Pairing the squares of a quadratic Hamiltonian

A particle in the plane has coordinates x, y and momenta p, q, with [x, p] = [y, q] = i. Find the lowest energy E₀ of H = (p − 2y)² + (3x + q)² + (3x − 2y + q)² + (2x + 3y)².

E₀ is rounded down, and the product state's energy is rounded up. Percentages come from the rounded numbers as printed.

Number the squared operators in order, with [Lⱼ, Lₖ] = icⱼₖ. Then Lⱼ² + Lₖ² ≥ |cⱼₖ|, the difference being (Lⱼ ± iLₖ)†(Lⱼ ± iLₖ). The pairings give
  c₁₂ = −3 − 2 = −5 and c₃₄ = −3: H ≥ 8
  c₁₃ = −3 − 2 = −5 and c₄₂ = 3: H ≥ 8
  c₁₄ = −2 and c₂₃ = 2: H ≥ 4

Rotating L₂, L₃ and L₄ keeps H, and turns the first pairing's bound into n·(e ± b) for any unit vector n, where e and b are the two columns above. A rotation of all four makes two pairs that commute with each other, so the best n is sharp. Here e + b = (−8, −2, 0) and e − b = (−2, −8, −4), with squared lengths 68 and 84. So E₀ = 2√21 > 9.165.

With symmetrized products, H = 22x² + 12xq + 17y² − 4yp − 4yq + p² + 2q². The best centred product state has √(22·1) + √(17·2 − 2²) = √22 + √30 < 10.168, which is 11% too high, while the best plain pairing, 8, is 13% too low.